Diffusion coefficient of Metropolis Kawasaki dynamics of a lattice gas with nearest-neighbour attraction

Each site of an infinite chain is empty (0) or holds a particle (1). Strings of adjacent sites change at these rates:
0100 ⇌ 0010: 1 both ways
0101 ⇌ 0011: 1 forward, 1/5 back
1100 ⇌ 1010: 1/5 forward, 1 back
1101 ⇌ 1011: 1 both ways
The equilibrium is a Markov chain along the line, in which 1 follows 0 with probability 1/6 and 0 follows 1 with probability 1/2. Particles are conserved, so there is no gap: if nothing else is conserved, hydrodynamics predicts that a wave of small wave number k relaxes at the rate Dk². Bound the Green–Kubo coefficient D.

Bounds are rounded outwards (lower ones down, upper ones up). Percentages come from the printed bounds, and the one after “at least” is rounded down.

The density is 1/4, and the particle number's variance per site is χ = (3/16)(4/3)/(2/3) = 3/8. By the Varadhan–Spohn formula, Dχ is the infimum of ΣPc(d + δG)². The sum is over the forward moves, of probability P, rate c and particle displacement d, and δG is the change in any weighted count G of local patterns. G = 0 gives Dχ ≤ (5/96) + (1/96) + (5/96)(1/5) + (1/96) = 1/12, so D ≤ 2/9.

Upper bounds. Let N count a pattern, with * for any site. Scaling one count optimally removes b²/A, where b = ΣPc·d·δG and A = ΣPc·δG². For G = N(1*11) − N(11*1), the flux Pc splits by (d, δG) as (1, −1): 77/6912, (1, 0): 389/6912, (1, 1): 95/6912, (1, 2): 5/2304. The distinct gains from a pattern of up to 4 sites that contains no 0, alone or less its mirror image:
G | b | A | D ≤
N(1*11) | 1/288 | 29/1728 | 0.2204
N(1*11) − N(11*1) | 1/144 | 29/864 | 0.2184

Lower bounds. Take other reversible rates a, of either sign, on the same moves, such that forward minus backward rates in a window equal h(window less its last site) − h(window less its first). Then ΣPa·δG = 0 for every G, and Cauchy–Schwarz gives Dχ ≥ (ΣPad)²/Σ(Pa²/c).
With each rule padded to 4 sites, take a = 11 for 0100→0010, 15 for 0101→0011, 3 for 1100→1010, 7 for 1101→1011. Then h = 11[*1*] − 8[*11] − 4[1*1] − 8[11*] + 12[111], where brackets test a pattern. So Dχ ≥ (23/24)²/(23/2), and D ≥ 23/108.
With each rule padded to 6 sites, take a = 14 for 001000→000100, 13 for 001001→000101, 13 for 101000→100100, 12 for 101001→100101, 15 for 001010→000110, 20 for 001011→000111, 10 for 101010→100110, 15 for 101011→100111, 3 for 011000→010100, 2 for 011001→010101, 4 for 111000→110100, 3 for 111001→110101, 10 for 011010→010110, 11 for 011011→010111, 11 for 111010→110110, 12 for 111011→110111. Then h = 14[**1**] − [**1*1] − 11[**11*] + 2[**111] + [*1**1] − 2[*1*1*] − 6[*1*11] − 11[*11**] + 14[*111*] + 4[*1111] + [1**1*] − [1*1**] − 4[1*1*1] + 4[1*111] − 6[11*1*] + 4[11*11] + 2[111**] + 4[111*1] + 4[1111*] − 8[11111]. So Dχ ≥ (169/144)²/(7343/432), and D ≥ 0.2160.

Optimizing over all patterns, or all such rates, within a window:
sites | independent choices of a | D ≥ | D ≤ | seconds
2 | – | – | 0.2223 | <0.01
3 | – | – | 0.2223 | <0.01
4 | 2 | 0.2129 | 0.2184 | <0.01
5 | – | – | 0.21782 | 0.01
6 | 4 | 0.2161 | 0.21766 | 0.05
7 | – | – | 0.21760 | 0.2
8 | 10 | 0.21713 | 0.21758 | 1
10 | 32 | 0.21737 | – | 2

So 0.21737 ≤ D ≤ 0.21758, a width of 0.097% of the upper bound. The uncorrelated estimate G = 0 is too high by at least 2.1%.